Ground-state energy of a 1:2:1 mixture of point ions with Z = 3, 4 and 20 in 3 dimensions

Classical point ions of the species P, Q and R, with charges Z = 3, 4 and 20, fill space in the proportions 1:2:1. The pair energy is Z_i Z_j/r. A rigid background of charge density −1 neutralizes them, so a formula unit takes the volume 31. Bound E₀, the infimum of the energy per formula unit PQ₂R over all periodic arrangements, with any cell.

Bounds are rounded outwards (lower ones down, upper ones up). Gaps and other differences come from the printed bounds.

Spread each charge over a ball of radius a. That can only lower the repulsions, and the smeared system's field energy is nonnegative. Undoing the self-energy and the change in the background's attraction leaves −3Z²/(5a) − 2πZa²/5 per particle (Onsager, Lieb and Narnhofer). With one radius for all, the best volume is ΣZ²/ΣZ = 441/31, so a = 1.503 and E₀ ≥ −264.1 (bounds use the unrounded a). It's better to let each cover just the background that it neutralizes, which gives −0.9Z²/a:
species | a | bound per particle | number
P | 0.89470 | −9.0534 | 1
Q | 0.98475 | −14.6231 | 2
R | 1.6839 | −213.7907 | 1
The sum is E₀ ≥ −252.091.

Neutral crystals can coexist as thick slabs, and their energies add. The table gives Ewald energies per particle. It has the pure crystals and the best compounds tried (overall or for this composition), whose free parameters are tuned within a range.
formula | structure type | if unmixed | change | value, at most
P | bcc | – | – | −9.01236
Q | bcc | – | – | −14.55693
R | bcc | – | – | −212.82366
PR | rock salt | −110.91801 | −0.17 | −111.08870
PR | NiAs (c/a = 1.64) | −110.91801 | −0.16 | −111.07406
P₂R | AlB₂ (c/a = 1) | −76.94946 | −0.22 | −77.17415
Q₂R | AlB₂ (c/a = 1.03) | −80.64584 | −0.25 | −80.89236
PQ₂R | Heusler | −62.73747 | 0.50 | −62.23330
P₃QR | cubic perovskite | −50.88353 | −0.037 | −50.92084
P₁₃R | NaZn₁₃ | −23.57031 | −0.031 | −23.60100
Q₁₃R | NaZn₁₃ | −28.71884 | −0.060 | −28.77923
The lowest combination with the right composition is P + Q₂R, with E ≤ −251.689. Here Q₂R is P6/mmm with a = 3.157 and c/a = 1.028, R at (0, 0, 0), Q at (1/3, 2/3, 1/2). This state is 0.402 above the better smearing bound. Overlaps account (from unrounded values) for 3.3% (P–P), 0.6% (Q–Q), 17.0% (Q–R) and 4.3% (R–R), and field energy for the rest.

More generally, replace each pair energy by a smooth h_ij(r) that is no larger. If the matrix of Fourier transforms ĥ_ij(k) is positive semidefinite, the sum of h over all pairs and self-pairs is a sum of squares over k, so keeping k = 0 alone gives E₀ ≥ [Σ n_i n_j ∫(h_ij − v_ij)/31 − Σ n_i h_ii(0)]/2, where n = 1, 2, 1 and v_ij is the true pair energy. A semidefinite program takes h_ij as a Gaussian-smoothed pair energy plus a polynomial in r² times a Gaussian, and interval arithmetic verifies it. Its dual is the relaxed optimum, a set of neighbour shells (uncertified, and counted only above 0.02 neighbours) that no crystal need have. The uniform balls aren't among these functions, which is why a low degree can do worse. The table has the nearest shell of the pairs with R. Gaps are relative to the size of the upper bound.
method | R around P | R around Q | R around R | lower bound | gap | seconds (per Gaussian width)
one radius | – | – | – | −264.1 | 4.9% | –
own radii | – | – | – | −252.091 | 0.16% | –
degree 3 | 2.7 at 2.50 | – | 42.6 at 3.54 | −253.80 | 0.84% | 0.6
degree 7 | 5.48 at 2.40 | 5.19 at 2.49 | 7.04 at 3.17 | −251.918 | 0.091% | 0.6
degree 15 | 5.39 at 2.39 | 4.69 at 2.47 | 6.84 at 3.15 | −251.796 | 0.043% | 1.8
degree 25 | 5.06 at 2.39 | 5.05 at 2.47 | 6.57 at 3.15 | −251.790 | 0.040% | 4.0
So −251.790 ≤ E₀ ≤ −251.689. For comparison, P has 8 P around P at 1.57; Q₂R has 3 Q around Q at 1.82, 6 R around Q at 2.44 and 6 R around R at 3.16.

Do the species mix? For one species with Z = 1 at density 1, the same method proves an energy ε of at least −1.44811 per particle. By scaling, a fully separated state, whatever its crystals, has E ≥ Σ n Z^(5/3) ε ≥ −251.624, and the pure crystals above give E ≤ −250.949. The combination above is lower, so mixing saves between 0.065 and 0.841 per formula unit.